Glauber dynamics of a lattice gas on the honeycomb bilayer

Every site of the honeycomb bilayer (each site has 3 in-plane bonds and 1 interlayer bond) has a particle (●) or none (○). A configuration's weight has a factor 0 per in-plane bond with both ends occupied, 2 per interlayer bond with both ends occupied and 1/3 per particle. At rate 1 each site is redrawn given the rest. Bound the generator's least nonzero decay rate Δ, for all large periodic systems whose sides are multiples of 6 cells.

All bounds and ranges are rounded outwards (lower limits down, upper ones up). The percentage width comes from the printed bounds.

Dobrushin's bound. A one-site difference between two coupled copies heals at rate 1. It spreads to a neighbour no faster than its influence, the total variation by which it changes that neighbour's law. So Δ ≥ 1 − Σ influence. Throughout, outside neighbours are treated as independent, even if shared or adjacent, which only adds cases. A site's law, as one neighbour (the partner) changes, with one row for each value of its odds:
other neighbours | odds ●:○ without the partner | P(●) if the partner is ●, ○ | influence
in-plane bond:
in-plane ●●, interlayer ● | 0:1 | 0, 0 | 0
in-plane ○○, interlayer ● | 2:3 | 0, 2/5 | 2/5
in-plane ○○, interlayer ○ | 1:3 | 0, 1/4 | 1/4
interlayer bond:
in-plane ●●● | 0:1 | 0, 0 | 0
in-plane ○○○ | 1:3 | 2/5, 1/4 | 3/20
Here 1 − (3·2/5 + 1·0.15) is −7/20, so it fails.

Pairs. Minus the generator is a sum H of projectors hₓ = 1 − (conditional average over site x), which commute unless adjacent, so H² ≥ H + Σ{h,h′} over bonds. Also {h,h′} ≥ −c(h + h′), with c the two sites' maximal correlation given the rest. The largest distinct values:
bond | their odds without each other | joint weights | c²
in-plane | 2:3, 2:3 | [[0,2], [2,3]] | 4²/(2·5·2·5) = 4/25
interlayer | 1:3, 1:3 | [[2,3], [3,9]] | 9²/(5·12·5·12) = 9/400
So the largest c on each bond equals the largest influence, and this gains nothing on Dobrushin.

Clusters. A semidefinite program shares the products in H² among the bonds and the connected sets of k sites, so that each set's Σb{h,h′} + Σah is ≥ 0 for every boundary. Then Δ ≥ 1 − Σa, summed over the sets that contain a site.
k | shapes | boundary cases | Δ ≥ (each a constant) | Δ ≥ (each a depends on the neighbours) | unknowns in the latter | seconds
2 | 2 | 7 | fails (≈ −0.35) | fails (≈ −0.10) | 4 | 0.02
3 | 2 | 35 | fails (≈ −0.081) | 0.0965 | 19 | 0.04
4 | 6 | 155 | 0.101 | 0.223 | 55 | 0.2
5 | 10 | 785 | 0.222 | 0.282 | 163 | 2
Without the positive products of non-neighbours, k = 5 gives 0.0582.

Upper bound. Δ ≤ ⟨H²⟩/⟨H⟩ for any test function. Take Σεₓuₓ, with u = 1, 0 on ●, ○ and ε changing sign across in-plane bonds only. With dₓ = hₓuₓ, the ratio is 1 + 2Σ_bonds Re(ε*ε′)⟨dd′⟩/Σ_sites |ε|²⟨d²⟩. Each average lies between its extremes over all boundary conditions of a surrounding patch:
patch | ⟨d²⟩ | ⟨dd′⟩ in-plane | ⟨dd′⟩ interlayer | Δ ≤
8 sites (0.01 s) | 0.084 to 0.203 | 0.0065 to 0.0431 | −0.0305 to −0.0067 | 0.871
10 sites (0.01 s) | 0.084 to 0.188 | 0.0094 to 0.0431 | −0.0305 to −0.0067 | 0.815
14 sites (0.02 s) | 0.084 to 0.158 | 0.0134 to 0.0394 | −0.0241 to −0.0067 | 0.704
20 sites (0.4 s) | 0.084 to 0.133 | 0.0134 to 0.0283 | −0.0145 to −0.0067 | 0.648
Per cell, the last is 1 + (−12·0.0134 − 4·0.0067)/(4·0.133). So 0.282 ≤ Δ ≤ 0.648, a width of 56% of the upper bound.